Quantum Max Cut on a graph with 9 vertices and 14 edges

On 9 qubits, hᵢⱼ = (1 − SWAPᵢⱼ)/2 projects on a singlet. Bound the top eigenvalue λ of Σ hᵢⱼ over the 14 edges 1–2, 1–3, 2–3, 3–4, 4–5, 4–6, 4–7, 4–8, 4–9, 5–6, 5–9, 6–7, 7–8, 8–9.

Bounds are rounded outwards (lower ones down, upper ones up). Percentages come from the printed bounds, and the share of λ that the matching achieves is rounded down.

Any state's score bounds λ from below. A maximum cut, {1,3,6,8,9} | {2,4,5,7}, misses 1–3, 4–5, 4–7, 8–9, and scores 10/2 as a product state. Singlets on the matching 1–3, 4–9, 5–6, 7–8 leave 1/4 on the other edges, and score 4 + 10/4 = 6.5.

From above, a star of d edges has Σh ≤ (d+1)/2, so the positive parts of 2⟨h⟩ − 1 form a fractional matching. Its dual, yᵢ + yⱼ ≥ 1 with y = 1/2 on every vertex, gives λ ≤ (14 + 4.5)/2 = 9.25.

Squares of Hermitian operators are nonnegative, and expand by h² = h and {hᵢⱼ, hᵢₖ} = (hᵢⱼ + hᵢₖ − hⱼₖ)/2. Images are under the 20 symmetries generated by (6 9)(7 8), (5 6 7 8 9) and (1 2).
  (5 − 3h₃₄ − (h₄₅ + h₄₆ + h₄₇ + h₄₈ + h₄₉))² ≤ 25 − 13.5h₃₄ − 5.5(h₄₅ + h₄₆ + h₄₇ + h₄₈ + h₄₉) − 0.5(h₅₆ + h₅₉ + h₆₇ + h₇₈ + h₈₉) (non-edges dropped), weight 4
  (7 − 3h₄₅ − 4(h₅₆ + h₅₉))² = 49 − 21h₄₅ − 26(h₅₆ + h₅₉) − 6(h₄₆ + h₄₉) − 8h₆₉, weight 1, 5 images
  (3 − 2(h₁₂ + h₁₃ + h₂₃))² = 9 − 6(h₁₂ + h₁₃ + h₂₃), weight 9
The weighted sum is ≥ 0, with constant 4×25 + 5×49 + 9×9 = 426. Dropping non-edges, each coefficient of −h should reach 54:
  1–2: 9×6 = 54
  1–3, 2–3: 9×6 = 54
  3–4: 4×13.5 = 54
  4–5, 4–6, 4–7, 4–8, 4–9: 4×5.5 + 21 + 2×6 = 55
  5–6, 5–9, 6–7, 7–8, 8–9: 4×0.5 + 2×26 = 54
So λ ≤ 426/54 < 7.8889.

Diagonalization certifies 7.11803 ≤ λ ≤ 7.11804. Measured from the lower end, the stars are 30% off and these squares 11%. At level k of a hierarchy, a semidefinite program finds the best sum of squares of degree-k polynomials in Paulis or swaps:
  Pauli level 1 (9 moments): λ ≤ 8.9271, 25% off
  swap level 1 (49 moments): λ ≤ 7.1989, 1.1% off
  Pauli level 2 (49 moments): λ ≤ 7.1400, 0.31% off
  swap level 1 plus products of two edges (98 moments, 0.1 s): λ ≤ 7.11804, <0.001% off

Uncertified ⟨h⟩ at swap level 1 (in brackets, one of several top eigenstates, symmetrized), for one edge of each symmetry class: 0.87 (1.00) on 1–2, 0.31 (0.25) on 1–3, 0.78 (0.75) on 3–4, 0.33 (0.35) on 4–5, 0.65 (0.62) on 5–6. The relaxation puts 12.151 on the 36 pairs within {1…9}, where a total spin ≥ 1/2 allows (9 − 1)(9 + 3)/8 = 12. That constraint alone gives 7.1890, closing 12% of the gap. Summed before rounding, the relaxation puts 3.260 on 5–6, 5–9, 6–7, 7–8, 8–9, whose top eigenvalue is ≈ 3.118. That constraint alone gives 7.1495, closing 61% of the gap.

Total spin 9/2 scores 0. For each lower total spin S, the top eigenvalue, and its bound from swap level 1 with ⟨hS²⟩ = S(S+1)⟨h⟩ imposed:
  S = 7/2, irrep [8,1], dimension 9 − 1 = 8: x/2 ≈ 3.544, where x³ − 11x² + 29x − 9 = 0; bound 3.544
  S = 5/2, irrep [7,2], dimension 36 − 9 = 27: 5; bound 5.184
  S = 3/2, irrep [6,3], dimension 84 − 36 = 48: x/2 ≈ 6.309, where x² − 23x + 131 = 0; bound 6.553
  S = 1/2, irrep [5,4], dimension 126 − 84 = 42: x/2 ≈ 7.118, where x² − 24x + 139 = 0; bound 7.189
Only S = 1/2 has a bound reaching λ.

By the printed squares alone, the matching achieves 6.5/7.8889 ≥ 82.3% of λ.